Choosing operators to bound an observable: 6 electrons in 6 orbitals of ZnOF⁻

ZnOF⁻, linear at the metal. It lies along z. Bond lengths in Å: Zn–O 1.63. We keep 6 electrons in 6 atom-centred combinations of RHF/def2-SVP orbitals, and freeze the other 42. They are 1 = s(Zn), 2 = sp(O→Zn), 3 = px(O), 4 = py(O), 5 = px(Zn), 6 = py(Zn).

Let a_p and b_p remove an up and a down electron from orbital p, and E_pq = a_p†a_q + b_p†b_q. Then H = Σ h_pq E_pq + ½ Σ (pq|rs) (E_pq E_rs − δ_qr E_ps) is defined by these rounded integrals, with h_pq = h_qp and (pq|rs) = (qp|rs) = (rs|pq). Any others are set to zero. That can drop small repulsion integrals, apart from their mean field, which we add to h. With that and the rounding, this H is only a model of the active space. Energies are in millihartree.
h11 = −1737, h22 = −3806, h33 = −3255, h44 = −3255, h55 = −1237, h66 = −1237, h12 = −345, h35 = 27, h46 = 27
(11|11) = 360, (11|22) = 387, (11|33) = 340, (11|44) = 340, (11|55) = 329, (11|66) = 329, (22|22) = 991, (22|33) = 749, (22|44) = 749, (22|55) = 303, (22|66) = 303, (33|33) = 770, (33|44) = 693, (33|55) = 276, (33|66) = 268, (44|44) = 770, (44|55) = 268, (44|66) = 276, (55|55) = 361, (55|66) = 317, (66|66) = 361
(12|12) = 13, (13|13) = 11, (14|14) = 11, (15|15) = 64, (16|16) = 64, (23|23) = 84, (24|24) = 84, (25|25) = 2, (26|26) = 2, (34|34) = 38, (35|35) = 8, (46|46) = 8, (56|56) = 22
(11|12) = 23, (11|35) = 5, (11|46) = 5, (22|12) = 12, (22|35) = −30, (22|46) = −30, (33|12) = 2, (33|35) = −35, (33|46) = −30, (44|12) = 2, (44|35) = −30, (44|46) = −35, (55|12) = 13, (55|35) = 2, (66|12) = 13, (66|46) = 2
(12|35) = 6, (12|46) = 6, (13|15) = 15, (13|23) = 11, (13|25) = 2, (14|16) = 15, (14|24) = 11, (14|26) = 2, (15|23) = 19, (16|24) = 19, (23|25) = −4, (24|26) = −4, (34|36) = −2, (34|45) = −2, (34|56) = 4, (35|46) = 6

E₀ is the lowest energy of this finite-basis H for 6 electrons with total spin 0. ⟨H⟩ is linear in the moments γ_pq = ⟨E_pq⟩ and Γ(pq|rs) = ⟨E_pq E_rs⟩ − δ_qr γ_ps, the spin-free one- and two-electron reduced density matrices (RDMs). As H is real, we can take the state to be real, with γ_pq = γ_qp and Γ(pq|rs) = Γ(rs|pq) = Γ(qp|sr). Minimizing ⟨H⟩ over all values of the moments that meet a chosen set of necessary conditions is a semidefinite program, and gives a lower bound (the variational 2-RDM method, or bootstrap).

Our operators are the excitations E_pq, the triplet excitations M_pq = √6 b_p†a_q, the singlet pairs S_pq = b_q a_p + b_p a_q, the triplet pairs T_pq = √6 a_q a_p, the hole pairs S† and T†, and c_p = √2 a_p and c†. The square roots only clear fractions. Averaging a state over all directions of its spin leaves γ and Γ unchanged, so we always do so, for trial states too. Then γ and Γ determine the averages of our operators' products. Normal ordering gives
⟨E_pq†E_rs⟩ = δ_pr γ_qs + Γ(qp|rs)
⟨S_pq†S_rs⟩ = Γ(pr|qs) + Γ(ps|qr)
⟨T_pq†T_rs⟩ = Γ(pr|qs) − Γ(ps|qr)
For holes, add 2δ_pq w_rs + 2δ_rs w_pq − δ_ps w_rq − δ_rq w_ps to each Γ(pq|rs), where w = δ − γ.

The N-representability conditions that we impose are:
- Sum rules, two for the number of electrons and one for the total spin: Σ γ_pp = 6, Σ_r Γ(pq|rr) = 5γ_pq and Σ_r Γ(pr|rq) = −γ_pq.
- Box bounds: 0 ≤ γ_pp ≤ 2, 0 ≤ Γ(pp|qq) ≤ 4, and any other γ is within ±1 and Γ within ±2.
- ⟨A†A⟩ ≥ 0 for each single operator A above.
- The square O†O has ⟨O†O⟩ ≥ 0 for every real combination O of the operators in a chosen basis, so that their moment matrix ⟨A†B⟩ is positive semidefinite. It has a block for each type of operator, and the constant 1 counts as type E. Complete blocks give the P (S, T), Q (S†, T†) and G (E, M) conditions.

This H is small enough to diagonalize, so we do that first. To make a trial state, we take the main kets of the exact lowest state, and optimize and round their amplitudes. This trial state, which we don't normalize, gives an upper bound. In its kets, pq creates the singlet pair a_p†b_q† + a_q†b_p†, and pp creates a_p†b_p†.
ψ = 200|22 33 44⟩ + 159|12 33 44⟩ + 95|22 33 46⟩ + 95|22 35 44⟩ + 87|11 33 44⟩ + 56|12 33 46⟩ + 56|12 35 44⟩ + 22|22 35 46⟩ + 19|11 33 46⟩ + 19|11 35 44⟩ + 16|22 33 66⟩ + 16|22 44 55⟩ − 10|11 22 33⟩ − 10|11 22 44⟩ + 7|12 35 46⟩ + 7|15 23 44⟩ + 7|16 24 33⟩ + 5|12 33 66⟩ + 5|12 44 55⟩ − 3|33 44 55⟩ − 3|33 44 66⟩ + 2|22 34 56⟩ + |11 35 46⟩ + |13 26 45⟩
Its energy is U ≈ −10513.718, and its correlation energy, counted from the determinant of its most occupied natural orbitals, is 50. The orbitals hold 0.57, 1.43, 1.80, 1.80, 0.20 and 0.20 electrons. By the gap we mean U minus the lower bound, and by a gain or loss a rise or fall of the lower bound. We also solve with complete blocks beforehand, and use that bound and E₀ to judge our progress and decide when to stop.

We want to bound X = γ11 in the lowest state with this number and spin. It is the number of electrons in orbital 1, and is 0.570 in ψ. That lowest state has ⟨H⟩ ≤ U, so we add that to the conditions, and find the least and the greatest X that they allow. We start from the 90 operators that come nearest to annihilating ψ, add 8 by a greedy search for the energy's bound, and drop 38 that add little to it. That gives this basis:
Block E: all but E12, E13, E14, E15, E22, E23, E24, E33, E44, E51, E52, E54, E61, E62, E63 and E64
Block M: all but M13, M22, M23, M24, M34, M43, M51, M52, M53, M54, M56, M61, M62, M63 and M64
Block S: S11, S15, S16, S25, S26, S35, S36, S46, S55, S56, S66
Block S†: S12†, S22†, S33†, S44†
Block T: T36, T56
Block T†: T12†

We first find the interval that complete blocks allow, so that we can stop if ours gets nearly as narrow. At each step we look for single operators or groups of up to three that would rule out the solution at either end, and shortlist them by cheap estimates that use ψ. We try each candidate by solving for both ends again, and keep the one that narrows the interval most per operator. Those that we show or work through are picked afterwards: the winner, the best for each end and for the energy, and a sample that favours the better ones. We give each with the lowest eigenvalue that its block would have at each end's solution, and with what it would gain for the energy's own lower bound. The ends are rounded outwards, and their rises and falls follow from the rounded ends. Choices are made before rounding, and ties or very near ties are broken arbitrarily. Gains, losses and computed bounds follow from the rounded gaps, so a very small gain or loss shows as zero. Moments, matrix entries, weights and other diagnostics are each rounded from unrounded values, so they can disagree in the last digits, or show as zero when small. Numbers are computed in floating point unless they are called proved. Proved bounds are also rounded outwards, and the proof rounds U up. By the minimizer we mean the optimal moments, taken near their analytic centre if they aren't unique.

Step 1. Now 0.268 ≤ X ≤ 0.962, and the gap is 60.7. We try 23 candidates, and show 9.
The solution with the least X has Γ(25|25) = −2 (−0.01 in ψ; coefficient 2 in ⟨H⟩, counting every term with this moment), γ22 = 1.73, γ55 = 0.31, Γ(22|22) = 1.48 and Γ(55|55) = 0.01. For O = S22† + 0.7 S55†,
⟨O†O⟩ = [4 − 4γ22 + 2Γ(22|22)] + 0.49[4 − 4γ55 + 2Γ(55|55)] + 2.8Γ(25|25) = 0.04 + 1.36 − 5.60 = −4.20, against 1.8 in ψ.
add | eigenvalue at the least X | at the greatest | rise of the least X | fall of the greatest | gain for the energy
E13 | −1.4 | −1.6 | 0.055 | 0.074 | 21.2
E52 | −1.4 | −1.6 | 0.009 | 0.012 | 3.7
M13 | −4.4 | −4.8 | 0.060 | 0.082 | 22.8
M52 | −4.4 | −4.7 | 0.011 | 0.014 | 4.8
M64 | −4.7 | −4.2 | 0.044 | 0.058 | 16.6
S22 | −4.4 | −5.2 | 0.019 | 0.026 | 7.8
S33 | −3.0 | −2.3 | 0.060 | 0.075 | 21.7
S55† | −2.8 | −2.3 | 0.009 | 0.011 | 3.5
S66† | −4.4 | −4.1 | 0.049 | 0.067 | 18.7
We keep M13, which moves an electron from px(O) to s(Zn) and flips its spin.

Step 2. Now 0.328 ≤ X ≤ 0.880, and the gap is 37.9. We try 26 candidates, and show 10.
The solution with the greatest X has Γ(22|55) = 0.23 (0.33 in ψ), Γ(15|52) = −0.106 (−0.090 in ψ; coefficient 0 in ⟨H⟩), Γ(25|52) = −0.11 (−0.15 in ψ; coefficient 2 in ⟨H⟩), Γ(11|55) = 0.070, Γ(12|55) = 0.147 and Γ(15|51) = −0.056. For O = T15 − 0.7 T25,
⟨O†O⟩ = [Γ(11|55) − Γ(15|51)] + 0.49[Γ(22|55) − Γ(25|52)] − 1.4[Γ(12|55) − Γ(15|52)] = 0.126 + 0.167 − 0.354 = −0.061, against 0.020 in ψ.
add | at the least | at the greatest | rise | fall | energy
E12 | −0.013 | −0.10 | 0.002 | 0.023 | 2.8
M23 | −0.024 | −0.19 | 0.000 | 0.004 | 0.3
M64 | −4.6 | −4.3 | 0.062 | 0.075 | 16.6
S55† | −2.8 | −2.4 | 0.011 | 0.013 | 3.2
S66† | −4.4 | −4.1 | 0.070 | 0.089 | 18.8
T13, T15, T23 | −0.014 | −0.16 | 0.000 | 0.005 | 0.3
T14, T16 | −0.033 | −0.041 | 0.000 | 0.001 | 0.1
T15, T25 | 0 | −0.042 | 0.000 | 0.001 | 0.0
T16, T24 | −0.022 | 0 | 0.000 | 0.000 | 0.0
T34†, T45†, T56† | −0.067 | −0.019 | 0.000 | 0.000 | 0.0
We keep S66†, which puts a singlet pair into py(Zn).

Step 3. Now 0.398 ≤ X ≤ 0.791, and the gap is 19.06. We try 24 candidates, and show 9.
The solution with the greatest X has Γ(25|25) = −2 (−0.01 in ψ; coefficient 2 in ⟨H⟩), γ22 = 1.23, γ55 = 0.17 and Γ(25|52) = −0.11. For O = E25 + 0.8 E52,
⟨O†O⟩ = [γ55 + Γ(25|52)] + 0.64[γ22 + Γ(25|52)] + 1.6Γ(25|25) = 0.06 + 0.72 − 3.20 = −2.42, against 0.87 in ψ.
add | at the least | at the greatest | rise | fall | energy
E12 | −0.024 | −0.075 | 0.006 | 0.027 | 2.66
E24, E61, E62 | −0.55 | −0.50 | 0.007 | 0.011 | 1.75
E52 | −1.4 | −1.5 | 0.019 | 0.024 | 3.91
E61 | −0.42 | −0.26 | 0.004 | 0.002 | 0.70
M52 | −4.4 | −4.6 | 0.019 | 0.023 | 3.97
S12 | −0.81 | −0.66 | 0.002 | 0.001 | 0.33
S11† | −0.28 | −0.093 | 0.001 | 0.000 | 0.10
S55† | −2.7 | −2.5 | 0.017 | 0.019 | 3.30
T14, T16 | −0.042 | −0.052 | 0.001 | 0.002 | 0.22
We keep E52, which moves an electron from sp(O→Zn) to px(Zn).

Step 4. Now 0.417 ≤ X ≤ 0.767, and the gap is 15.15. We try 25 candidates, and show 5.
The solution with the greatest X has Γ(11|35) = 0.38 (0.27 in ψ; coefficient 10 in ⟨H⟩) and Γ(12|53) = 0.29 (0.38 in ψ; coefficient 12 in ⟨H⟩). For A = E35, B = E11, C = E12 and D = E21,
⟨A†A⟩ = γ55 + Γ(35|53) = 0.345
⟨A†B⟩ = Γ(11|35) = 0.382, ⟨B†B⟩ = γ11 + Γ(11|11) = 0.973
⟨A†C⟩ = Γ(12|53) = 0.292, ⟨B†C⟩ = γ12 + Γ(11|12) = 1.244, ⟨C†C⟩ = γ22 + Γ(12|21) = 1.79
⟨A†D⟩ = Γ(12|35) = 0.58, ⟨B†D⟩ = Γ(11|12) = 0.32, ⟨C†D⟩ = Γ(12|12) = 0.35, ⟨D†D⟩ = γ11 + Γ(12|21) = 1.30
So O = A − 0.9B + 0.5C − 0.3D has ⟨O†O⟩ = −0.10, against 0.11 in ψ.
add | at the least | at the greatest | rise | fall | energy
E12 | −0.018 | −0.058 | 0.007 | 0.026 | 2.45
E61 | −0.43 | −0.36 | 0.004 | 0.002 | 0.62
M24 | −0.21 | −0.11 | 0.001 | 0.001 | 0.15
S13 | −0.0017 | −0.018 | 0.000 | 0.002 | 0.05
S46† | −0.32 | −0.22 | 0.011 | 0.011 | 1.90
We keep E12, which moves an electron from sp(O→Zn) to s(Zn).

Step 5. Now 0.424 ≤ X ≤ 0.741, and the gap is 12.70. We try 24 candidates, and show 9.
The solution with the least X has Γ(11|44) = 0.76 (1.06 in ψ) and Γ(14|61) = −0.20 (−0.16 in ψ; coefficient 30 in ⟨H⟩). For A = S26, B = S16 and C = S14,
⟨A†A⟩ = Γ(22|66) + Γ(26|62) = 0.249
⟨A†B⟩ = Γ(12|66) + Γ(16|62) = 0.061, ⟨B†B⟩ = Γ(11|66) + Γ(16|61) = 0.015
⟨A†C⟩ = Γ(12|46) + Γ(16|42) = 0.324, ⟨B†C⟩ = Γ(11|46) + Γ(14|61) = 0.043, ⟨C†C⟩ = Γ(11|44) + Γ(14|41) = 0.41
So O = A − 0.9B − 0.7C has ⟨O†O⟩ = −0.047, against 0.068 in ψ.
add | at the least | at the greatest | rise | fall | energy
E13 | −0.032 | −0.046 | 0.001 | 0.001 | 0.17
E23 | −0.043 | −0.074 | 0.001 | 0.002 | 0.32
M61 | −1.3 | −0.65 | 0.002 | 0.001 | 0.17
M62 | −0.90 | −0.56 | 0.003 | 0.002 | 0.37
M64 | −0.41 | −0.31 | 0.011 | 0.005 | 1.21
S12 | −0.87 | −0.55 | 0.003 | 0.002 | 0.47
S14 | −0.021 | −0.0034 | 0.001 | 0.001 | 0.11
S46† | −0.33 | −0.19 | 0.013 | 0.012 | 1.98
T34†, T36†, T56† | −0.059 | −0.018 | 0.000 | 0.000 | 0.02
We keep S46†, which puts a singlet pair into py(O) and py(Zn).

Step 6. Now 0.437 ≤ X ≤ 0.729, and the gap is 10.72. We try 27 candidates, and show 10.
The solution with the greatest X has Γ(22|22) = 0.72 (0.98 in ψ) and γ22 = 1.27 (1.43 in ψ). For A = E21, B = E22, C = E55 and D = E66,
⟨A†A⟩ = γ11 + Γ(12|21) = 1.272
⟨A†B⟩ = γ12 + Γ(12|22) = 1.5389, ⟨B†B⟩ = γ22 + Γ(22|22) = 1.996
⟨A†C⟩ = Γ(12|55) = 0.1353, ⟨B†C⟩ = Γ(22|55) = 0.283, ⟨C†C⟩ = γ55 + Γ(55|55) = 0.194
⟨A†D⟩ = Γ(12|66) = 0.1380, ⟨B†D⟩ = Γ(22|66) = 0.277, ⟨C†D⟩ = Γ(55|66) = 0.008, ⟨D†D⟩ = γ66 + Γ(66|66) = 0.189
So O = A − 0.9B + 0.6C + 0.6D has ⟨O†O⟩ = −0.014, against 0.061 in ψ.
add | at the least | at the greatest | rise | fall | energy
E22 | −0.018 | −0.023 | 0.001 | 0.011 | 0.68
E24, E61, E62 | −0.12 | −0.041 | 0.007 | 0.010 | 1.24
M24 | −0.13 | −0.014 | 0.000 | 0.000 | 0.09
M61 | −0.20 | −0.019 | 0.000 | 0.000 | 0.01
S22 | −0.064 | −0.14 | 0.001 | 0.001 | 0.20
S24 | −0.028 | −0.013 | 0.002 | 0.001 | 0.17
S33 | −0.027 | −0.011 | 0.003 | 0.001 | 0.38
S35†, S55† | −0.11 | −0.090 | 0.004 | 0.003 | 0.53
T14, T16, T24 | −0.026 | −0.0079 | 0.000 | 0.000 | 0.04
T46† | −0.013 | −0.026 | 0.002 | 0.002 | 0.33
We keep E22, which counts the electrons in sp(O→Zn).

Step 7. Now 0.438 ≤ X ≤ 0.718, and the gap is 10.04. We try 22 candidates, and show 6.
The solution with the greatest X has Γ(25|25) = −0.156 (−0.01 in ψ; coefficient 2 in ⟨H⟩), Γ(22|22) = 0.75 (0.98 in ψ), Γ(11|11) = 0.18, Γ(12|12) = 0.35, Γ(15|15) = −0.029 and Γ(55|55) = 0.007. For O = S55 − 0.5 S11 + 0.4 S22,
⟨O†O⟩ = 2Γ(55|55) + 0.5Γ(11|11) + 0.32Γ(22|22) − 2Γ(15|15) + 1.6Γ(25|25) − 0.8Γ(12|12) = 0.014 + 0.090 + 0.240 + 0.058 − 0.250 − 0.280 = −0.128, against 0.13 in ψ.
add | at the least | at the greatest | rise | fall | energy
E61 | −0.10 | −0.10 | 0.002 | 0.001 | 0.26
M23 | −0.0045 | −0.070 | 0.000 | 0.001 | 0.04
M56 | −0.026 | −0.014 | 0.005 | 0.003 | 0.52
S22 | −0.054 | −0.11 | 0.001 | 0.001 | 0.16
T14, T16, T24 | −0.015 | 0 | 0.001 | 0.000 | 0.00
T34†, T45† | −0.010 | −0.014 | 0.002 | 0.002 | 0.31
We keep M56, which moves an electron from py(Zn) to px(Zn) and flips its spin.

Step 8. Now 0.443 ≤ X ≤ 0.715, and the gap is 9.52. We try 23 candidates, and show 7.
The solution with the least X has Γ(35|35) = 0.027 (0.059 in ψ; coefficient 8 in ⟨H⟩), Γ(35|55) = 0.036 (0.025 in ψ; coefficient 4 in ⟨H⟩), Γ(33|35) = 0.572 (0.53 in ψ; coefficient −70 in ⟨H⟩), Γ(33|33) = 1.50, Γ(33|55) = 0.246, Γ(35|53) = 0.245 and Γ(55|55) = 0.008. For O = S55 − 0.7 S35 + 0.24 S33,
⟨O†O⟩ = 2Γ(55|55) + 0.49[Γ(33|55) + Γ(35|53)] + 0.1152Γ(33|33) − 2.8Γ(35|55) + 0.96Γ(35|35) − 0.672Γ(33|35) = 0.016 + 0.241 + 0.173 − 0.101 + 0.026 − 0.384 = −0.029, against 0.014 in ψ.
add | at the least | at the greatest | rise | fall | energy
E14, E61, E62 | −0.19 | −0.28 | 0.005 | 0.006 | 0.81
E24, E61, E62 | −0.20 | −0.30 | 0.007 | 0.008 | 1.08
M61 | −0.37 | −0.40 | 0.001 | 0.001 | 0.12
S22 | −0.045 | −0.12 | 0.001 | 0.001 | 0.14
S23 | −0.010 | −0.016 | 0.002 | 0.002 | 0.31
S24 | −0.011 | −0.012 | 0.001 | 0.001 | 0.26
S33 | −0.029 | −0.029 | 0.004 | 0.002 | 0.47
We keep S33, which takes a singlet pair from px(O).

Step 9. Now 0.447 ≤ X ≤ 0.713, and the gap is 9.05. We try 26 candidates, and show 8.
The solution with the greatest X has Γ(23|52) = −0.29 (−0.40 in ψ; coefficient −8 in ⟨H⟩) and Γ(22|35) = 0.74 (0.84 in ψ; coefficient −60 in ⟨H⟩). For A = T25, B = T13 and C = T23,
⟨A†A⟩ = Γ(22|55) − Γ(25|52) = 0.377
⟨A†B⟩ = Γ(12|35) − Γ(15|32) = 0.861, ⟨B†B⟩ = Γ(11|33) − Γ(13|31) = 1.962
⟨A†C⟩ = Γ(22|35) − Γ(23|52) = 1.034, ⟨B†C⟩ = Γ(12|33) − Γ(13|32) = 2.538, ⟨C†C⟩ = Γ(22|33) − Γ(23|32) = 3.48
So O = A − 0.8B + 0.3C has ⟨O†O⟩ = −0.030, against 0.072 in ψ.
add | at the least | at the greatest | rise | fall | energy
E24, E61, E62 | −0.087 | −0.040 | 0.007 | 0.008 | 1.04
E14, E24, E61 | −0.078 | −0.044 | 0.007 | 0.008 | 0.99
E23 | −0.047 | −0.053 | 0.002 | 0.002 | 0.30
E64 | −0.0029 | −0.0066 | 0.000 | 0.001 | 0.06
M23 | −0.043 | −0.076 | 0.000 | 0.001 | 0.07
M24 | −0.15 | −0.059 | 0.001 | 0.001 | 0.06
M51 | −0.035 | −0.087 | 0.000 | 0.003 | 0.12
T13, T23, T25 | −0.0093 | −0.017 | 0.000 | 0.001 | 0.06
We keep E24, E61 and E62.

Step 10. Now 0.454 ≤ X ≤ 0.705, and the gap is 8.01. We try 23 candidates, and show 8.
The solution with the greatest X has γ44 = 1.813 (1.795 in ψ) and γ33 = 1.810 (1.795 in ψ). For A = T34† and B = T45†,
⟨A†A⟩ = 6 − 3γ33 − 3γ44 + Γ(33|44) − Γ(34|43) = 0.004
⟨A†B⟩ = 3γ35 + Γ(34|45) − Γ(35|44) = 0.093, ⟨B†B⟩ = 6 − 3γ44 − 3γ55 + Γ(44|55) − Γ(45|54) = 0.55
So O = A − 0.2B has ⟨O†O⟩ = −0.011, against 0.0027 in ψ.
add | at the least | at the greatest | rise | fall | energy
E23 | −0.044 | −0.052 | 0.003 | 0.003 | 0.40
M52 | −0.14 | −0.16 | 0.004 | 0.004 | 0.46
M53 | −0.062 | −0.055 | 0.004 | 0.005 | 0.53
M64 | −0.062 | −0.038 | 0.001 | 0.001 | 0.10
S13 | −0.011 | −0.016 | 0.002 | 0.003 | 0.29
S23 | −0.015 | −0.025 | 0.004 | 0.006 | 0.55
T13†, T15†, T25† | −0.016 | −0.024 | 0.001 | 0.002 | 0.12
T34†, T45† | −0.0020 | −0.012 | 0.001 | 0.002 | 0.07
We keep S23, which takes a singlet pair from sp(O→Zn) and px(O).

Step 11. Now 0.458 ≤ X ≤ 0.699, and the gap is 7.46. We try 22 candidates, and show 9.
The solution with the greatest X has γ11 = 0.70 (0.57 in ψ) and Γ(14|14) = −0.06 (−0.02 in ψ; coefficient 11 in ⟨H⟩). For A = S44†, B = S11† and C = S12†,
⟨A†A⟩ = 4 − 4γ44 + 2Γ(44|44) = 0.017
⟨A†B⟩ = 2Γ(14|14) = −0.130, ⟨B†B⟩ = 4 − 4γ11 + 2Γ(11|11) = 1.557
⟨A†C⟩ = 2Γ(14|24) = 0.071, ⟨B†C⟩ = −2γ12 + 2Γ(11|12) = −1.243, ⟨C†C⟩ = 2 − γ11 − γ22 + Γ(11|22) + Γ(12|21) = 1.041
So O = A + 0.5B + 0.5C has ⟨O†O⟩ = −0.014, against 0.061 in ψ.
add | at the least | at the greatest | rise | fall | energy
E13 | −0.034 | −0.038 | 0.001 | 0.000 | 0.10
E33 | −0.0044 | −0.0063 | 0.001 | 0.001 | 0.07
M34 | −0.018 | −0.0061 | 0.002 | 0.000 | 0.13
M52 | −0.12 | −0.13 | 0.001 | 0.000 | 0.11
M64 | −0.068 | −0.035 | 0.001 | 0.000 | 0.09
S11† | −0.0057 | −0.020 | 0.000 | 0.001 | 0.09
S34†, S36†, S45† | −0.0081 | −0.0025 | 0.001 | 0.000 | 0.05
T34†, T45† | 0 | −0.0071 | 0.000 | 0.000 | 0.01
T46† | −0.0051 | −0.011 | 0.003 | 0.003 | 0.44
We keep T46†, which puts a triplet pair into py(O) and py(Zn).

Step 12. Now 0.461 ≤ X ≤ 0.696, and the gap is 7.02. We try 23 candidates, and show 8.
The solution with the greatest X has γ33 = 1.808 (1.795 in ψ) and Γ(23|23) = −0.037 (−0.011 in ψ; coefficient 84 in ⟨H⟩). For A = S33†, B = S22† and C = S35†,
⟨A†A⟩ = 4 − 4γ33 + 2Γ(33|33) = 0.0163
⟨A†B⟩ = 2Γ(23|23) = −0.074, ⟨B†B⟩ = 4 − 4γ22 + 2Γ(22|22) = 0.34
⟨A†C⟩ = −2γ35 + 2Γ(33|35) = −0.045, ⟨B†C⟩ = 2Γ(23|25) = −0.05, ⟨C†C⟩ = 2 − γ33 − γ55 + Γ(33|55) + Γ(35|53) = 0.37
So O = A + 0.2B + 0.1C has ⟨O†O⟩ = −0.0070, against 0.0039 in ψ.
add | at the least | at the greatest | rise | fall | energy
S35† | −0.014 | −0.010 | 0.002 | 0.002 | 0.26
E14 | −0.0026 | −0.0045 | 0.001 | 0.003 | 0.21
E15 | −0.041 | −0.050 | 0.001 | 0.001 | 0.15
E23 | −0.038 | −0.052 | 0.001 | 0.001 | 0.15
M51 | −0.066 | −0.11 | 0.000 | 0.003 | 0.19
M52 | −0.12 | −0.13 | 0.001 | 0.001 | 0.12
M64 | −0.067 | −0.035 | 0.000 | 0.001 | 0.05
S12, S22 | −0.070 | −0.089 | 0.004 | 0.003 | 0.42
We keep S35†, which puts a singlet pair into px(O) and px(Zn).

Step 13. Now 0.463 ≤ X ≤ 0.694, and the gap is 6.76. We try 24 candidates, and show 8.
The solution with the greatest X has γ11 = 0.69 (0.57 in ψ). For A = T12† and B = T35†,
⟨A†A⟩ = 6 − 3γ11 − 3γ22 + Γ(11|22) − Γ(12|21) = 0.000
⟨A†B⟩ = Γ(13|25) − Γ(15|23) = −0.015, ⟨B†B⟩ = 6 − 3γ33 − 3γ55 + Γ(33|55) − Γ(35|53) = 0
So O = A + B has ⟨O†O⟩ = −0.030, against 0.017 in ψ.
add | at the least | at the greatest | rise | fall | energy
E14 | −0.0030 | −0.0047 | 0.002 | 0.003 | 0.25
M23 | −0.029 | −0.012 | 0.000 | 0.001 | 0.01
M34 | −0.017 | −0.0077 | 0.002 | 0.001 | 0.13
M62 | −0.0082 | −0.016 | 0.001 | 0.002 | 0.16
M64 | −0.066 | −0.035 | 0.000 | 0.001 | 0.06
S55† | −0.079 | −0.074 | 0.001 | 0.002 | 0.18
T34†, T36† | −0.0069 | −0.0093 | 0.001 | 0.002 | 0.12
T35† | −0.010 | −0.015 | 0.000 | 0.001 | 0.04
We keep E14, which moves an electron from py(O) to s(Zn).

We have added 15 operators. We stop here to keep the program small. A greedy search for the energy's bound, in which we allow larger groups, would have added E12, E22, E64, M13, M52, M56, M62, S12, S22, S24, S33, S44, S46†, S66† and T46† instead.
basis | least X | greatest X | energy's gap
chosen for X | 0.465 | 0.691 | 6.51
chosen for the energy | 0.469 | 0.688 | 6.10
complete | 0.516 | 0.625 | 1.507

For a proof, we bound H + fX from below with our basis, where 1/|f| is about the multiplier of the energy condition at each end. The certificates, rounded to rational numbers and verified in exact arithmetic, prove that in every state with this number and spin:
⟨H⟩ + 120X ≥ −10457.91, so ⟨H⟩ ≤ −10513.71 gives X ≥ 0.465.
⟨H⟩ − 110X ≥ −10589.70, so ⟨H⟩ ≤ −10513.71 gives X ≤ 0.691.
So we have proved 0.465 ≤ X ≤ 0.691 in the lowest state of this H with this number and spin. The exact state from our earlier diagonalization has X ≈ 0.570.